Bounds on ground-state correlations in the spinless t–V model on the diamond chain at n = 4/9

Spinless fermions move on an infinite one-dimensional lattice with sites A, B and C in each cell. Each cell's bonds, with the far end's cell offset in brackets, are A–B, A–C, B–A(1), C–A(1). Coordination numbers are 4 for A, and 2 for B and C.

  H = Σ_bonds [−t T_ij + V n_i n_j],

with T_ij = c†_i c_j + h.c. and n_i = c†_i c_i. Here t = 1 and V = 4. There are n = 4/9 fermions per site, or 4/3 per cell, and e is the ground-state energy per site. What can be proved about ⟨n(A0) n(B0)⟩ and ⟨n(B0)⟩ and about other local means, in any ground state averaged over the translations and point symmetries of H? Sites are named by position, so B1 is site B of cell 1.

Bounds and proved ranges are rounded outwards (lower ends down, upper ends up). Percentages and ratios come from the printed numbers.

The state's expectation values (moments) have the given density, and obey four more kinds of constraint. Minimizing and maximizing a mean over all symmetric moments that do so is a semidefinite program, whose dual certifies the range.

Positivity: ⟨O†O⟩ ≥ 0 for every O on one bond, and for all linear combinations of the following. Operators are taken from windows: those of radius 0 to 9, counted in bonds, around the site B0 hold 1, 3, 8, 10, …, 26 and 28 sites. The largest supplies c_i. That of radius 6 supplies n_i; c†_i c_j; c_i c_j; ñ_i c_j. Here a pair i, j is a bond; ñ_i = n_i − ½. Adjoints are included. Positivity is also imposed for all O on the sites A0 B0 C0 A1 B1 C1. These involve 536 moments and give e ≥ −0.3243.

Energy: a ground state lies below every trial state. Uncorrelated sites, filled at random, have energy 256/243. A Hartree–Fock state in a quadrupled cell (densities that differ by up to 0.70 on equivalent sites) gives e ≤ −0.2223. A matrix-product state of bond dimension 16 gives e ≤ −0.2794. So the moments' energy is held below −0.2794.

Stationarity: ⟨[H, O]⟩ = 0 for every number-conserving O. A search among O of low degree gave eleven independent equations with no new moments, raising the bound to −0.3210. Examples follow.
O = n_k c†_i c_j − h.c., with i = A1, j = B1, k = C1, gives after merging equivalent terms
  2⟨n(A1) n(B1)⟩ − 2⟨n(B1) n(C1)⟩ − ⟨n(A1) T(B1,C1)⟩ + 4⟨n(B1) T(A1,C1)⟩ + ⟨n(B1) T(A1,A2)⟩ − ⟨n(B1) T(B0,C1)⟩ − ⟨n(C1) T(B0,B1)⟩ − 4⟨n(A1) n(B1) T(C1,A2)⟩ + ⟨T(A1,B1) T(C1,A2)⟩ + 4⟨n(B0) n(B1) T(A1,C1)⟩ + 4⟨n(B0) n(C1) T(A1,B1)⟩ = 0.
From the best trial state's unrounded means these terms are about 0.0330, −0.9329, 0.0084, 0.4252, 0.0045, −0.0056, −0.0056, −0.0066, 0.0166, 0.2315 and 0.2315, which cancel to four decimals. Without stationarity, the moments found at the lowest and highest ⟨n(A0) n(B0)⟩ make it −0.63 and 0.71.
O = c†_i c_j − h.c., with i = B1, j = A1, gives after merging equivalent terms
  −2⟨n(A1)⟩ + 2⟨n(B1)⟩ + ⟨T(B1,C1)⟩ − ⟨T(A1,A2)⟩ + ⟨T(B0,B1)⟩ + ⟨T(C0,B1)⟩ − 4⟨n(B1) T(A1,C1)⟩ + 4⟨n(A1) T(B1,A2)⟩ − 4⟨n(B0) T(A1,B1)⟩ − 4⟨n(C0) T(A1,B1)⟩ = 0.
From the best trial state's unrounded means these terms are about −0.3819, 1.1424, 0.1424, −0.0657, 0.0650, 0.0650, −0.4252, 0.1076, −0.3248 and −0.3248, which cancel to four decimals. Without stationarity, the moments found at the lowest and highest ⟨n(A0) n(B0)⟩ make it 0.65 and −0.66.

Stability: the state is a ground state of H − μN for some chemical potential μ, so ⟨O†[H − μN, O]⟩ ≥ 0. This is imposed for linear combinations of one-site operators from the window of radius 6. Since μ is unknown, they have to conserve N. For Hermitian O it is the sum rule ⟨[O, [H, O]]⟩ ≥ 0:
  O = n(A0) gives 4⟨T(A0,B0)⟩ ≥ 0.

The table has the proved ranges as constraints are added, and then as some are weakened again.
constraints | ⟨n(A0) n(B0)⟩ | ⟨n(B0)⟩ | seconds
single bonds and energy | 0.0000 to 0.1198 | 0.229 to 0.659 | <0.1
positivity and energy | 0.0013 to 0.0404 | 0.439 to 0.617 | 3
+ stationarity | 0.0092 to 0.0300 | 0.450 to 0.592 | 2
+ stability | 0.0092 to 0.0300 | 0.450 to 0.592 | 2
all four, with the mean-field ceiling −0.2223 | 0.0064 to 0.0447 | 0.381 to 0.617 | 2
no energy ceiling | 0.0010 to 0.4445 | 0.197 to 0.666 | 2
no energy ceiling and no stability | 0.0010 to 0.4445 | 0.197 to 0.666 | 2
For ⟨n(A0) n(B0)⟩, stationarity narrows the range by 47%. With no ceiling it is 21 times as wide. For ⟨n(B0)⟩, stationarity narrows the range by 20%. With no ceiling it is 3.3 times as wide.

With all constraints, the proved ranges are these, beside uncertified values.
mean | bonds apart | proved range | best trial state | mean field
⟨n(B0)⟩ | 0 | 0.450 to 0.592 | 0.571 | 0.606
⟨n(A0)⟩ | 0 | 0.150 to 0.432 | 0.191 | 0.121
⟨T(A0,B0)⟩ | 1 | 0.246 to 0.330 | 0.276 | 0.266
⟨T(B0,C1)⟩ | 2 | −0.214 to 0.312 | 0.065 | 0.071
⟨T(B0,C0)⟩ | 2 | −0.050 to 0.392 | 0.142 | 0.212
⟨T(A0,A1)⟩ | 2 | −0.030 to 0.181 | 0.066 | 0.068
⟨n(A0) n(B0)⟩ | 1 | 0.0092 to 0.0300 | 0.0165 | 0.0248
⟨n(B0) n(C0)⟩ | 2 | 0.341 to 0.516 | 0.466 | 0.458
⟨n(A0) n(A1)⟩ | 2 | 0.011 to 0.324 | 0.054 | 0.010
⟨n(B0) n(C1)⟩ | 2 | 0.355 to 0.525 | 0.390 | 0.365

The ranges prove, for instance, ⟨n(B0)⟩ > ⟨n(A0)⟩, ⟨n(B0) n(C0)⟩ > ⟨n(A0) n(A1)⟩ and ⟨n(B0) n(C1)⟩ > ⟨n(A0) n(A1)⟩. They exclude the mean-field value of ⟨n(B0)⟩, ⟨n(A0)⟩ and ⟨n(A0) n(A1)⟩. The energy itself is known to 3.1% of the 1.3329 gained over the uncorrelated sites: −0.3210 ≤ e ≤ −0.2794.